Quantum energy of scalar vibrations on a three-dimensional net with coordination 7 at T = 1/4

The infinite net has sites A and B in each cell (r₁,r₂,r₃). The bonds are A–A(0,1,0), A–A(0,1,−1), A–B, A–B(−1,0,0), A–B(0,−1,0), B–B(0,1,0), B–B(0,0,1) and their translates, where a bare letter means cell 0. Each site has one displacement u, with mass 4 on A and 1 on B. Bonds have energy ½κ(u − u′)², with κ = 1 on every bond. With ħ and Boltzmann's constant 1, bound W, the excess of the quantum over the classical mean energy per mode.

Bounds are rounded outwards (lower ones down, upper ones up), and the gaps between them come from the printed numbers.

W is the mean of g = T(y coth y − 1), y = 2√x, over the eigenvalues x = ω² of D, the matrix of force constants with each row divided by the mass of its site. As a sum of 2Tx/(x + ν²) over Matsubara frequencies ν, g(x) has derivatives of alternating sign. The absolute entries of D map the site weights (1, 6) to (29/4, 69), at most 23/2 times as much, so x ≤ 23/2.

Site A has four springs to mass 4 and three springs to mass 1, so Dᵢᵢ = 7/4 and (D²)ᵢᵢ = (7/4)² + 4×1/16 + 3×1/4 = 65/16.
Site B has three springs to mass 4 and four springs to mass 1, so Dᵢᵢ = 7 and (D²)ᵢᵢ = 7² + 3×1/4 + 4×1 = 215/4.

For k = 0, 1, …, the moments mₖ = ⟨xᵏ⟩ begin 1, 35/8, 925/32, 28895/128, 972781/512, 34240575/2048. The means of (23/2 − x)xᵏ begin 57/8, 685/32, 13655/128, 356389/512, 10507351/2048, 330331841/8192.

A Gauss, Radau or Lobatto rule replaces the spectrum by a few weighted nodes with the same moments up to order K, fixing none, one or both ends of x's range as nodes. The others are the roots of a polynomial that is orthogonal under the weight which vanishes at those ends. The rule integrates a Hermite interpolant of g, whose remainder has one sign, so rules with a node at 0 give lower bounds and the others upper bounds.
K = 1: Lobatto gives (57/92) g(0) + (35/92) g(23/2), so W ≥ 0.549.
   Gauss gives g(35/8), so W ≤ 0.797.
K = 2: Radau gives (25/74) g(0) + (49/74) g(185/28), so W ≥ 0.685.
   Radau gives 0.8387 g(685/228) + (625/3874) g(23/2) ≈ 0.519 + 0.233, so W ≤ 0.752.
K = 3: Lobatto gives 0.2461 g(0) + 0.65916 g(2731/548) + 0.094785 g(23/2) ≈ 0 + 0.571 + 0.137, so W ≥ 0.708.
   Gauss, from the roots of 500x² − 5083x + 7785, gives 0.6105 g(1.879) + 0.3895 g(8.287) ≈ 0.2693 + 0.4633, so W ≤ 0.733.
K = 4: Radau, from the roots of 20760x² − 243982x + 540845, gives 0.1359 g(0) + 0.5527 g(2.965) + 0.3114 g(8.788) ≈ 0 + 0.3386 + 0.3837, so W ≥ 0.7223.
   Radau, from the roots of 618220x² − 5480249x + 7208430, gives 0.542037 g(1.60648) + 0.41546 g(7.2581) + 0.04250 g(23/2) ≈ 0.21234 + 0.45580 + 0.06144, so W ≤ 0.7296.
K = 5: Lobatto, from the roots of x² − 10.1055x + 17.8445, gives 0.08528 g(0) + 0.52179 g(2.2804) + 0.36291 g(7.8251) + 0.03002 g(23/2) ≈ 0 + 0.26541 + 0.41688 + 0.04340, so W ≥ 0.7256.
   Gauss, from the roots of 5041200x³ − 84005840x² + 383035813x − 385499385, gives 0.47552 g(1.4004) + 0.3392 g(5.725) + 0.1853 g(9.539) ≈ 0.1675 + 0.3211 + 0.2398, so W ≤ 0.7284.

Gaps are relative to the last row's midpoint, W ≈ 0.728, and some odd K are skipped.
K | W ≥ | W ≤ | gap/W
6 | 0.72708 | 0.72796 | 0.12%
7 | 0.72736 | 0.72772 | 0.049%
8 | 0.72751 | 0.72765 | 0.019%
10 | 0.727576 | 0.727598 | 0.0030%
12 | 0.7275872 | 0.7275904 | 0.00044%
14 | 0.72758861 | 0.72758911 | 6.9×10⁻⁵%
These rules and 16 exact moments took 0.1 s. The Wigner–Kirkwood series begins 35/24 − 185/72 + 5779/756 − 972781/37800 ≈ −19.20, with growing terms. At K = 8, knowing only x ≤ 23 gives W ≤ 0.72769, and having no ceiling W ≤ 0.72772, which multiply the gap by 1.3 and 1.5.

Taking diagonal elements on B alone, with moments 1, 7, 215/4, 7003/16, 238727/64, 8442393/256, …, bounds its kinetic energy per coordinate: 0.65139722 ≤ ⟨p²/2m⟩ ≤ 0.65139733, where classically it is 1/8.